From DQG towards DQG+T1+T2, one inequality at a time: BrCC, (5e, 5o)

The model geometry is Cs, with these bond lengths in Å: C1–C2 1.27; C2–Br 1.77. Angle: Br–C2–C1 162°. H is the Coulomb Hamiltonian of 5 electrons in the 5 natural orbitals of a ²A′ CASSCF/cc-pVDZ solution, with 21 inner orbitals (16 a′, 5 a″) kept full. This finite model is defined by its integrals in double precision, and its lower bounds say nothing about the continuum.

Orbitals (Cs labels; main atomic weights):
1 (a″): π(C1–C2); C 2p 99%
2 (a′): in-plane π(C1–C2); C1 2p 46%, C2 2p 42%
3 (a′): on C1; C1 2p 59%, C1 2s 34%
4 (a′): in-plane π*(C1–C2); C1 2p 49%, C2 2p 42%
5 (a″): π*(C1–C2); C1 2p 51%, C2 2p 47%

The determinant Φ with occupations |22100⟩ and unpaired spins up lies at −2647.9159 hartree. E is H's lowest doublet eigenvalue, in millihartree (mEh) from there, and −E will be called the correlation energy. Starting from the DQG lower bound, how much does each short violated inequality of type T1 or T2 buy?

Energy bounds are rounded outwards (lower ones down, upper ones up). The gaps and percentages that follow come from the printed numbers.

⟨H⟩ is linear in the one- and two-electron density matrices (the moments), so its minimum under conditions that every state obeys is a lower bound, here certified in interval arithmetic. The minimizing moments are called the optimum. With annihilators a, occupations n = a†a and their total N, ⟨B†B⟩ ≥ 0 for any linear combination B of monomials aa (D), a†a† (Q) or a†a (G). For aaa (T1) or a†aa (T2), the three-electron terms cancel in ⟨B†B + BB†⟩ ≥ 0. With S_z = S = 1/2, the sum rules are ⟨X(N↑ − 3)⟩ = ⟨X(N↓ − 2)⟩ = ⟨XS₊⟩ = 0 for X = 1 or a†a.

Full CI (39 ²A′ functions) gives a state Ψ with the leading weights |22100⟩ 0.891, |20120⟩ 0.026, |11111⟩ 0.023, |02102⟩ 0.021, |12101⟩ 0.014, |20210⟩ 0.0070 and occupations 1.907, 1.889, 1.010, 0.098, 0.095. Ψ proves E ≤ −92.730 and is numerically exact, so a lower bound's gap to that is its own slack. DQG gives E ≥ −99.58, a gap of 7.4% of the correlation energy, and DQG+T1+T2 gives E ≥ −93.501 (0.83%, in 1.5 s). Each step below finds a few monomials that expose a violation in the last optimum, imposes the condition on all their combinations (a small block of its matrix), and minimizes again. Progress is given as a share of the way from DQG to DQG+T1+T2. Moments are uncertified, and those of the DQG optimum include the occupations 1.878, 1.864, 1.039, 0.113, 0.106.

Step 1. The optimum violates T2 on orbitals 1 [π(C1–C2)], 2 [in-plane π(C1–C2)], 4 [in-plane π*(C1–C2)] and 5 [π*(C1–C2)]. Take B₁ = a†₂↑a₁↓a₁↑ and B₂ = a†₄↑a₅↑a₁↓ (braces are anticommutators).
rounded mean of | Ψ | DQG
{B₁†, B₁} = n₁↑n₁↓(1−n₂↑) + (1−n₁↑)(1−n₁↓)n₂↑ = n₂↑ + n₁↑n₁↓ − n₁↑n₂↑ − n₁↓n₂↑ | 0.057 | 0.059
{B₂†, B₂} = n₁↓(1−n₄↑)n₅↑ + (1−n₁↓)n₄↑(1−n₅↑) | 0.023 | 0.019
{B₁†, B₂} = −[n₁↓ + (1−n₁↓)]a†₁↑a†₄↑a₅↑a₂↑ = −a†₁↑a†₄↑a₅↑a₂↑ | −0.033 | −0.040
In the last column the cross term's size exceeds the Cauchy–Schwarz limit √(0.059×0.019) = 0.033. For B = B₁ + 2B₂, ⟨B†B + BB†⟩ = 0.059 + 4×0.019 − 4×0.040 = −0.025, against 0.017 in Ψ. Then E ≥ −99.52, up by 0.06, and 1.0% of the way.

Step 2. The optimum violates T2 on orbitals 1 [π(C1–C2)], 4 [in-plane π*(C1–C2)] and 5 [π*(C1–C2)]. Take B₁ = a†₄↓a₅↓a₁↓ and B₂ = a†₄↑a₅↓a₁↑.
rounded mean of | Ψ | after step 1
{B₁†, B₁} = n₁↓(1−n₄↓)n₅↓ + (1−n₁↓)n₄↓(1−n₅↓) = n₄↓ − n₁↓n₄↓ + n₁↓n₅↓ − n₄↓n₅↓ | 0.006 | 0.001
{B₂†, B₂} = n₁↑(1−n₄↑)n₅↓ + (1−n₁↑)n₄↑(1−n₅↓) | 0.009 | −0.001
{B₁†, B₂} = −[n₅↓ + (1−n₅↓)]a†₁↓a†₄↑a₄↓a₁↑ = −a†₁↓a†₄↑a₄↓a₁↑ | −0.004 | −0.007
The last column's −0.001 for B₂ is already impossible, and the cross term makes it worse. For B = B₁ + B₂, ⟨B†B + BB†⟩ = 0.001 − 0.001 − 2×0.007 = −0.014, against 0.007 in Ψ. Then E ≥ −99.35, up by 0.17, and 3.8% of the way.

Step 3. The optimum violates T1 on orbitals 1 [π(C1–C2)], 2 [in-plane π(C1–C2)], 4 [in-plane π*(C1–C2)] and 5 [π*(C1–C2)]. Take B₁ = a₄↑a₂↓a₁↑ and B₂ = a₅↑a₁↓a₁↑.
rounded mean of | Ψ | after step 2
{B₁†, B₁} = n₁↑n₂↓n₄↑ + (1−n₁↑)(1−n₂↓)(1−n₄↑) = 1 − n₁↑ − n₂↓ − n₄↑ + n₁↑n₂↓ + n₁↑n₄↑ + n₂↓n₄↑ | 0.020 | 0.023
{B₂†, B₂} = n₁↑n₁↓n₅↑ + (1−n₁↑)(1−n₁↓)(1−n₅↑) | 0.002 | −0.001
{B₁†, B₂} = [n₁↑ + (1−n₁↑)]a†₂↓a†₄↑a₅↑a₁↓ = a†₂↓a†₄↑a₅↑a₁↓ | 0.004 | 0.010
The last column's −0.001 for B₂ is already impossible, and the cross term makes it worse. For B = B₁ − 2B₂, ⟨B†B + BB†⟩ = 0.023 − 4×0.001 − 4×0.010 = −0.021, against 0.012 in Ψ. Then E ≥ −99.14, up by 0.21, and 7.2% of the way.

Step 4. The optimum violates T1 on orbitals 2 [in-plane π(C1–C2)], 3 [on C1] and 4 [in-plane π*(C1–C2)]. Take B₁ = a₄↓a₃↓a₂↑ and B₂ = a₄↓a₃↓a₃↑.
rounded mean of | Ψ | after step 3
{B₁†, B₁} = n₂↑n₃↓n₄↓ + (1−n₂↑)(1−n₃↓)(1−n₄↓) = 1 − n₂↑ − n₃↓ − n₄↓ + n₂↑n₃↓ + n₂↑n₄↓ + n₃↓n₄↓ | 0.0114 | 0.0098
{B₂†, B₂} = n₃↑n₃↓n₄↓ + (1−n₃↑)(1−n₃↓)(1−n₄↓) | 0.0017 | 0.0007
{B₁†, B₂} = [n₃↓n₄↓ − (1−n₃↓)(1−n₄↓)]a†₂↑a₃↑ = −(1 − n₃↓ − n₄↓)a†₂↑a₃↑ | −0.0028 | −0.0073
In the last column the cross term's size exceeds the Cauchy–Schwarz limit √(0.0098×0.0007) = 0.0026. For B = B₁ + B₂, ⟨B†B + BB†⟩ = 0.0098 + 0.0007 − 2×0.0073 = −0.0041, against 0.0075 in Ψ. Then E ≥ −99.12, up by 0.02, and 7.6% of the way.

Step 5. The optimum violates T1 on orbitals 1 [π(C1–C2)], 2 [in-plane π(C1–C2)], 4 [in-plane π*(C1–C2)] and 5 [π*(C1–C2)]. Take B₁ = a₅↑a₂↓a₂↑ and B₂ = a₄↑a₂↑a₁↓.
rounded mean of | Ψ | after step 4
{B₁†, B₁} = n₂↑n₂↓n₅↑ + (1−n₂↑)(1−n₂↓)(1−n₅↑) = 1 − n₂↑ − n₂↓ − n₅↑ + n₂↑n₂↓ + n₂↑n₅↑ + n₂↓n₅↑ | 0.0663 | 0.0676
{B₂†, B₂} = n₁↓n₂↑n₄↑ + (1−n₁↓)(1−n₂↑)(1−n₄↑) | 0.0095 | 0.0045
{B₁†, B₂} = −[n₂↑ + (1−n₂↑)]a†₂↓a†₅↑a₄↑a₁↓ = −a†₂↓a†₅↑a₄↑a₁↓ | −0.0218 | −0.0229
In the last column the cross term's size exceeds the Cauchy–Schwarz limit √(0.0676×0.0045) = 0.0174. For B = B₁ + 3B₂, ⟨B†B + BB†⟩ = 0.0676 + 9×0.0045 − 6×0.0229 = −0.0293, against 0.0210 in Ψ. Then E ≥ −99.07, up by 0.05, and 8.4% of the way.

Step 6. The optimum violates T1 on orbitals 1 [π(C1–C2)], 3 [on C1] and 5 [π*(C1–C2)]. Take B₁ = a₅↓a₅↑a₃↓ and B₂ = a₅↓a₃↑a₁↓.
rounded mean of | Ψ | after step 5
{B₁†, B₁} = n₃↓n₅↑n₅↓ + (1−n₃↓)(1−n₅↑)(1−n₅↓) = 1 − n₃↓ − n₅↑ − n₅↓ + n₃↓n₅↑ + n₃↓n₅↓ + n₅↑n₅↓ | 0.9210 | 0.8947
{B₂†, B₂} = n₁↓n₃↑n₅↓ + (1−n₁↓)(1−n₃↑)(1−n₅↓) | 0.0123 | 0.0083
{B₁†, B₂} = [n₅↓ + (1−n₅↓)]a†₃↓a†₅↑a₃↑a₁↓ = a†₃↓a†₅↑a₃↑a₁↓ | 0.0935 | 0.1010
In the last column the cross term's size exceeds the Cauchy–Schwarz limit √(0.8947×0.0083) = 0.0862. For B = B₁ − 7B₂, ⟨B†B + BB†⟩ = 0.8947 + 49×0.0083 − 14×0.1010 = −0.1126, against 0.2147 in Ψ. Then E ≥ −99.03, up by 0.04, and 9.0% of the way.

Step 7. The optimum violates T1 on orbitals 2 [in-plane π(C1–C2)], 3 [on C1] and 4 [in-plane π*(C1–C2)]. Take B₁ = a₄↑a₃↑a₂↓ and B₂ = a₄↑a₂↓a₂↑.
rounded mean of | Ψ | after step 6
{B₁†, B₁} = n₂↓n₃↑n₄↑ + (1−n₂↓)(1−n₃↑)(1−n₄↑) = 1 − n₂↓ − n₃↑ − n₄↑ + n₂↓n₃↑ + n₂↓n₄↑ + n₃↑n₄↑ | 0.0111 | 0.0111
{B₂†, B₂} = n₂↑n₂↓n₄↑ + (1−n₂↑)(1−n₂↓)(1−n₄↑) | 0.0028 | 0.0016
{B₁†, B₂} = −[n₂↓n₄↑ − (1−n₂↓)(1−n₄↑)]a†₃↑a₂↑ = (1 − n₂↓ − n₄↑)a†₃↑a₂↑ | −0.0041 | −0.0075
In the last column the cross term's size exceeds the Cauchy–Schwarz limit √(0.0111×0.0016) = 0.0042. For B = B₁ + 2B₂, ⟨B†B + BB†⟩ = 0.0111 + 4×0.0016 − 4×0.0075 = −0.0125, against 0.0059 in Ψ. Then E ≥ −99.01, up by 0.02, and 9.4% of the way.

Step 8. The optimum violates T1 on orbitals 1 [π(C1–C2)], 2 [in-plane π(C1–C2)], 4 [in-plane π*(C1–C2)] and 5 [π*(C1–C2)]. Take B₁ = a₂↑a₁↓a₁↑, B₂ = a₄↑a₁↓a₁↑ and B₃ = a₅↓a₂↑a₁↑.
rounded mean of | Ψ | after step 7
{B₁†, B₁} = n₁↑n₁↓n₂↑ + (1−n₁↑)(1−n₁↓)(1−n₂↑) = 1 − n₁↑ − n₁↓ − n₂↑ + n₁↑n₁↓ + n₁↑n₂↑ + n₁↓n₂↑ | 0.9000 | 0.8802
{B₂†, B₂} = n₁↑n₁↓n₄↑ + (1−n₁↑)(1−n₁↓)(1−n₄↑) | 0.0600 | 0.0613
{B₃†, B₃} = n₁↑n₂↑n₅↓ + (1−n₁↑)(1−n₂↑)(1−n₅↓) | 0.0078 | 0.0050
{B₁†, B₂} = [n₁↑n₁↓ − (1−n₁↑)(1−n₁↓)]a†₂↑a₄↑ = −(1 − n₁↑ − n₁↓)a†₂↑a₄↑ | 0.0330 | 0.0397
{B₁†, B₃} = −[n₁↑n₂↑ − (1−n₁↑)(1−n₂↑)]a†₁↓a₅↓ = (1 − n₁↑ − n₂↑)a†₁↓a₅↓ | −0.0425 | −0.0508
{B₂†, B₃} = [n₁↑ + (1−n₁↑)]a†₁↓a†₄↑a₅↓a₂↑ = a†₁↓a†₄↑a₅↓a₂↑ | 0.0141 | 0.0174
For B = B₁ − 3B₂ + 9B₃, the last column gives ⟨B†B + BB†⟩ = 0.8802 + 9×0.0613 + 81×0.0050 − 6×0.0397 − 18×0.0508 − 54×0.0174 = −0.2553, against 0.3474 in Ψ. Then E ≥ −98.94, up by 0.07, and 11% of the way.

Some later steps, taken in the same way:
step | type | the block's lowest eigenvalue | E ≥ | of the way | gap over −E
10 | T1 | −0.0038 | −98.75 | 14% | 6.5%
15 | T1 | −0.0026 | −98.55 | 17% | 6.3%
20 | T1 | −0.0020 | −98.40 | 19% | 6.1%
30 | T1 | −0.0016 | −97.92 | 27% | 5.6%
40 | T2 | −0.0010 | −97.54 | 34% | 5.2%

At step 10, withdrawing the block of step 1, 2, 3, 4, 5, 6, 7 or 8 would cost 0.08, under 0.01, under 0.01, 0.07, 0.04, 0.06, 0.02 or 0.11 mEh. After step 40, the whole matrices still have an eigenvalue of −0.0070 in T1 and −0.0087 in T2.